Testing ten moments of five fermion modes

The c are fermion operators, and n = c†c. Does any state have these means?
  (a) ⟨n₁⟩ = 0.86, ⟨n₃⟩ = 0.64, ⟨n₅⟩ = 0.4, ⟨n₁n₅⟩ = 0, ⟨n₂n₃⟩ = 0.56, ⟨n₄n₅⟩ = 0.24, ⟨n₁c†₂c₃⟩ = 0.22, ⟨n₁c†₄c₅⟩ = 0.1, ⟨c†₁c†₂c₅c₃⟩ = −0.12, ⟨c†₂c†₅c₄c₃⟩ = 0.1
  (b) ⟨n₁⟩ = 0.38, ⟨n₃⟩ = 1, ⟨n₅⟩ = 0.64, ⟨n₁n₅⟩ = 0.28, ⟨n₂n₃⟩ = 0.68, ⟨n₄n₅⟩ = 0.44, ⟨n₁c†₂c₃⟩ = 0.1, ⟨n₁c†₄c₅⟩ = −0.24, ⟨c†₁c†₂c₅c₃⟩ = −0.1, ⟨c†₂c†₅c₄c₃⟩ = 0.1
  (c) ⟨n₁⟩ = 0.44, ⟨n₃⟩ = 0.06, ⟨n₅⟩ = 0.38, ⟨n₁n₅⟩ = 0.02, ⟨n₂n₃⟩ = 0.02, ⟨n₄n₅⟩ = 0.32, ⟨n₁c†₂c₃⟩ = 0.04, ⟨n₁c†₄c₅⟩ = 0.08, ⟨c†₁c†₂c₅c₃⟩ = −0.04, ⟨c†₂c†₅c₄c₃⟩ = 0
  (d) ⟨n₁⟩ = 0.6, ⟨n₃⟩ = 0.72, ⟨n₅⟩ = 0.48, ⟨n₁n₅⟩ = 0.24, ⟨n₂n₃⟩ = 0.56, ⟨n₄n₅⟩ = 0.36, ⟨n₁c†₂c₃⟩ = 0.22, ⟨n₁c†₄c₅⟩ = −0.08, ⟨c†₁c†₂c₅c₃⟩ = −0.08, ⟨c†₂c†₅c₄c₃⟩ = 0.08

(a) For A = x₁·n₁ + x₂·c†₂c₃ + x₃·c†₄c₅ + x₄·c†₅c₁ with real x, every state has ⟨A†A⟩ = xᵀMx ≥ 0 (the G condition). Here Mᵢⱼ is the real part of ⟨Oᵢ†Oⱼ⟩, for the operators O in A. The given means are real, so the adjoint of each operator has the same mean:
  M₁₁ = ⟨n₁⟩; M₁₂ = ⟨n₁c†₂c₃⟩; M₁₃ = ⟨n₁c†₄c₅⟩; M₁₄ = 0
  M₂₂ = ⟨n₃⟩ − ⟨n₂n₃⟩; M₂₃ = ⟨c†₂c†₅c₄c₃⟩; M₂₄ = −⟨c†₁c†₂c₅c₃⟩
  M₃₃ = ⟨n₅⟩ − ⟨n₄n₅⟩; M₃₄ = 0
  M₄₄ = ⟨n₁⟩ − ⟨n₁n₅⟩
With the given numbers, M = [[0.86, 0.22, 0.1, 0], [0.22, 0.08, 0.1, 0.12], [0.1, 0.1, 0.16, 0], [0, 0.12, 0, 0.86]]. No principal 2 × 2 minor is negative. Completing squares,
  50xᵀMx = (1/43)(6x₂ + 43x₄)² + (1/8)(5x₁ + 5x₂ + 8x₃)² + (1/4472)(2709x₁ + 13x₂)² − (20815/13)x₁².

The squared forms are independent, so a negative coefficient makes xᵀMx negative for some x, and no state has these means. For example, A = n₁ − 4c†₂c₃ + 2c†₄c₅ demands ⟨n₁⟩ + 16⟨n₃⟩ + 4⟨n₅⟩ − 16⟨n₂n₃⟩ − 4⟨n₄n₅⟩ − 8⟨n₁c†₂c₃⟩ + 4⟨n₁c†₄c₅⟩ − 16⟨c†₂c†₅c₄c₃⟩ ≥ 0, but 0.86 + 16·0.64 + 4·0.4 − 16·0.56 − 4·0.24 − 8·0.22 + 4·0.1 − 16·0.1 = −0.18.

(b) With the given numbers, M = [[0.38, 0.1, −0.24, 0], [0.1, 0.32, 0.1, 0.1], [−0.24, 0.1, 0.2, 0], [0, 0.1, 0, 0.1]]. Completing squares,
  50xᵀMx = 5(x₂ + x₄)² + (1/10)(−12x₁ + 5x₂ + 10x₃)² + (1/34)(22x₁ + 17x₂)² − (819/85)x₁².

No state has these means: A = n₁ − c†₂c₃ + 2c†₄c₅ + c†₅c₁ demands 2⟨n₁⟩ + ⟨n₃⟩ + 4⟨n₅⟩ − ⟨n₁n₅⟩ − ⟨n₂n₃⟩ − 4⟨n₄n₅⟩ − 2⟨n₁c†₂c₃⟩ + 4⟨n₁c†₄c₅⟩ + 2⟨c†₁c†₂c₅c₃⟩ − 4⟨c†₂c†₅c₄c₃⟩ ≥ 0, but 2·0.38 + 1 + 4·0.64 − 0.28 − 0.68 − 4·0.44 − 2·0.1 + 4·(−0.24) + 2·(−0.1) − 4·0.1 = −0.16.

(c) With the given numbers, M = [[0.44, 0.04, 0.08, 0], [0.04, 0.04, 0, 0.04], [0.08, 0, 0.06, 0], [0, 0.04, 0, 0.42]]. Completing squares,
  50xᵀMx = (1/3)(4x₁ + 3x₃)² + (1/21)(2x₂ + 21x₄)² + (2/399)(21x₁ + 19x₂)² + (824/57)x₁².

No square has a negative coefficient, which proves nothing by itself. But the means are those of −2|11000⟩ − |10100⟩ + 4|10010⟩ + |10001⟩ − |01100⟩ + 3|01010⟩ + |01001⟩ + |00101⟩ + 4|00011⟩ (created in the order of the modes), of squared norm 50.

(d) With the given numbers, M = [[0.6, 0.22, −0.08, 0], [0.22, 0.16, 0.08, 0.08], [−0.08, 0.08, 0.12, 0], [0, 0.08, 0, 0.36]]. Completing squares,
  50xᵀMx = (2/9)(2x₂ + 9x₄)² + (2/3)(−2x₁ + 2x₂ + 3x₃)² + (41/6)(2x₁ + x₂)² − (43/18)x₂².

No state has these means: A = n₁ − 2c†₂c₃ + 2c†₄c₅ demands ⟨n₁⟩ + 4⟨n₃⟩ + 4⟨n₅⟩ − 4⟨n₂n₃⟩ − 4⟨n₄n₅⟩ − 4⟨n₁c†₂c₃⟩ + 4⟨n₁c†₄c₅⟩ − 8⟨c†₂c†₅c₄c₃⟩ ≥ 0, but 0.6 + 4·0.72 + 4·0.48 − 4·0.56 − 4·0.36 − 4·0.22 + 4·(−0.08) − 8·0.08 = −0.12.